Error bounds on the S1–C2 spin correlation in 3,4-dimethylenethiophene

3,4-Dimethylenethiophene, C₆H₆S, is the planar ring S–CH–C(CH₂)–C(CH₂)–CH, numbered 1 to 5 in that order, with C6 on C3 and C7 on C4. The ring atoms lie on a circle in the yz plane, with z pointing from its centre to S1 and numbers increasing from +z towards +y, and outside bonds are radial (120° angles within substituents). Its bonds, and their symmetric copies, are S1–C2 = 1.67, C2–C3 = 1.45, C3–C4 = 1.51, C3–C6 = 1.36 and C–H = 1.09 Å. Ĥ is the Coulomb Hamiltonian of 8 π electrons (50 more are frozen) in 7 orbitals: π₁² π₂² π₃² π₄² of Hartree–Fock (RHF) in cc-pVDZ, and the 3 virtual π combinations closest to the STO-3G space. Its rounded integrals define a finite-basis problem, not the continuum one. Energies are in mEh, with totals counted from E(RHF) = −628.102 Eh. The Fock levels are π₁ −535 (33% on S1), π₂ −398 (34% on S1), π₃ −378 (19% each on C2 and C5), π₄ −224 (26% each on C2 and C5), π₅ 105 (26% on S1), π₆ 278 (17% each on C3 and C4) and π₇ 411 (32% each on C3 and C4). Percentages are uncertified weights of orbitals on atoms and, below, of vectors in excitations i → a of the RHF determinant (only the largest are listed).

ψ is the lowest of 254 ¹A₁ states (in C₂v), and A is the S1–C2 spin correlation, the scalar product of the π spins on the two atoms, averaged over its C₂v images. Operators are projected on these states. Atomic orbitals are the valence STO-3G functions, projected on the active orbitals and Löwdin-orthogonalized. Enclose ⟨A⟩ in ψ from the means E, a and standard deviations σ, Δ of Ĥ, A in trial states φ: Ritz vectors in the Hartree–Fock determinant's Krylov spaces. A sharp floor under the second level may be used. Bounds are rounded outwards. Widths are taken from the printed bounds; other table entries, intermediate steps and diagnostics use unrounded values.

As an exception, ratios quoted in the text come from the printed numbers. Bounds on sin θ are rounded up, and the worst-case cos θ down.

On the ¹A₁ states, verified factorizations give A₋ = −0.5 ≤ A ≤ A₊ = 0.25. The determinant's Δ² = 0.191² is 16% π₁² → π₅², 15% π₁² → π₅ π₆ and 13% π₁ π₂ → π₅ π₆, and its σ² = 235² is 15% π₃ π₄ → π₅ π₆, 9.5% π₄² → π₅² and 7.4% π₂ π₃ → π₆ π₇. The second ¹A₁ level (36% π₄² → π₅²), rounded down, is β = 123. A verified Cholesky factorization of Ĥ − β plus a rank-one term proves that only ψ lies below it (this step needs the whole matrix, and is not timed below).

Write ψ = φ cos θ + χ sin θ, with χ ⊥ φ. Any admixture of levels above β adds to the spread of φ's energy, so (Temple, Eckart) tan θ ≤ σ/(β − E), which for Krylov 2 is 112.0/(123 + 69.7): at worst, sin θ = 0.503 and cos θ = 0.8642. If B ⪰ 0 has mean b in φ, Cauchy–Schwarz gives ⟨B⟩ ≥ ⟨ψ|B|φ⟩²/b ≥ (b cos θ − Δ sin θ)²/b for a positive bracket (Weinhold). Here a = −0.1724 and Δ = 0.1981. For B = A + 0.5 the bracket is 0.3276×0.8642 − 0.1981×0.503 = 0.1835, so ⟨A⟩ ≥ −0.5 + 0.1835²/0.3276 ≈ −0.40. For B = 0.25 − A the bracket is 0.4224×0.8642 − 0.1981×0.503 = 0.2654, so ⟨A⟩ ≤ 0.25 − 0.2654²/0.4224 ≈ 0.09.

The same steps for each trial state, with the milliseconds taken to find it, give:
φ | dimension | ms | E | σ | a | Δ | sin θ ≤ | lower | upper
RHF | 1 | <0.1 | 0.0 | 235 | −0.1439 | 0.191 | 0.887 | A₋ | A₊
Krylov 2 | 2 | 0.2 | −69.7 | 112 | −0.1724 | 0.198 | 0.503 | −0.397 | 0.083
Krylov 4 | 4 | 0.3 | −85.3 | 40.2 | −0.1652 | 0.197 | 0.190 | −0.247 | −0.080
Krylov 6 | 6 | 0.3 | −87.2 | 19.4 | −0.1534 | 0.195 | 0.0920 | −0.192 | −0.115
Krylov 8 | 8 | 0.4 | −87.6 | 7.82 | −0.1501 | 0.194 | 0.0372 | −0.165 | −0.135
Krylov 12 | 12 | 0.5 | −87.7 | 0.901 | −0.1498 | 0.194 | 0.00428 | −0.1515 | −0.1481
Krylov 16 | 16 | 0.7 | −87.7 | 0.0752 | −0.14984 | 0.194 | 0.000358 | −0.14998 | −0.14970

The RHF value, −0.143865, is first excluded by Krylov 12, and Krylov 16 proves that correlation in this space lowers ⟨A⟩ by 0.00583 to 0.00612. ⟨A⟩ is negative, as Krylov 4 is the first to prove. The width at Krylov 16 is 4.7% of 0.00598, the distance from RHF's −0.14386 to the uncertified true −0.14984.

Diagonalization (uncertified) gives E₀ = −87.66 and ⟨A⟩ = −0.149844, and locates the slack. For some of the trial states, the table compares the bound on sin θ that an exact E₀ would allow with the true value, and then shows what the error χ is made of and how much it changes ⟨A⟩:
φ | E − E₀ | Eckart's √((E − E₀)/(β − E₀)) | true sin θ | χ | unsigned cosine of χ and (A − a)φ | linear term, sin 2θ ⟨χ, Aφ⟩ | ⟨A⟩ − a
Krylov 2 | 18 | 0.30 | 0.21 | 80% doubles | 0.22 | 0.017 | 0.023
Krylov 4 | 2.4 | 0.11 | 0.088 | 75% doubles | 0.42 | 0.015 | 0.015
Krylov 6 | 0.45 | 0.047 | 0.037 | 52% doubles | 0.24 | 0.0034 | 0.0036
Krylov 8 | 0.070 | 0.019 | 0.013 | 48% singles | 0.052 | 0.00027 | 0.00029
Krylov 12 | 0.00099 | 0.0022 | 0.0015 | 53% doubles | 0.11 | −6.7×10⁻⁵ | −6.7×10⁻⁵

At Krylov 4, the bound on sin θ is 2.2 times the truth: it allows for an error only 211 above E₀, while the root-mean-square excitation is 461.

With Krylov 16's sin θ ≤ 0.000358, the same quantity at some other places (* averaged over equivalent places) is bounded too:
place | range | RHF | a | Δ | lower | upper
C2–C3* | [−0.75, 0.25] | −0.0661 | −0.11004 | 0.259 | −0.11023 | −0.10985
C3–C4 | [−0.75, 0.25] | −0.0274 | −0.05632 | 0.318 | −0.05655 | −0.05609
C3–C6* | [−0.75, 0.25] | −0.2789 | −0.38345 | 0.298 | −0.38367 | −0.38323
S1–C3* | [−0.5, 0.25] | −0.0016 | 0.00528 | 0.148 | 0.00517 | 0.00539
S1–C6* | [−0.5, 0.25] | −0.0187 | −0.02251 | 0.163 | −0.02263 | −0.02239
C2–C4* | [−0.75, 0.25] | −0.0005 | 0.02828 | 0.177 | 0.02814 | 0.02841
C2–C5 | [−0.75, 0.25] | −0.1162 | −0.22063 | 0.368 | −0.22090 | −0.22037

This proves the order C3–C6 < C2–C5 < S1–C2 < C2–C3 < C3–C4 < S1–C6 < S1–C3 < C2–C4, whereas RHF puts C2–C5 above S1–C2.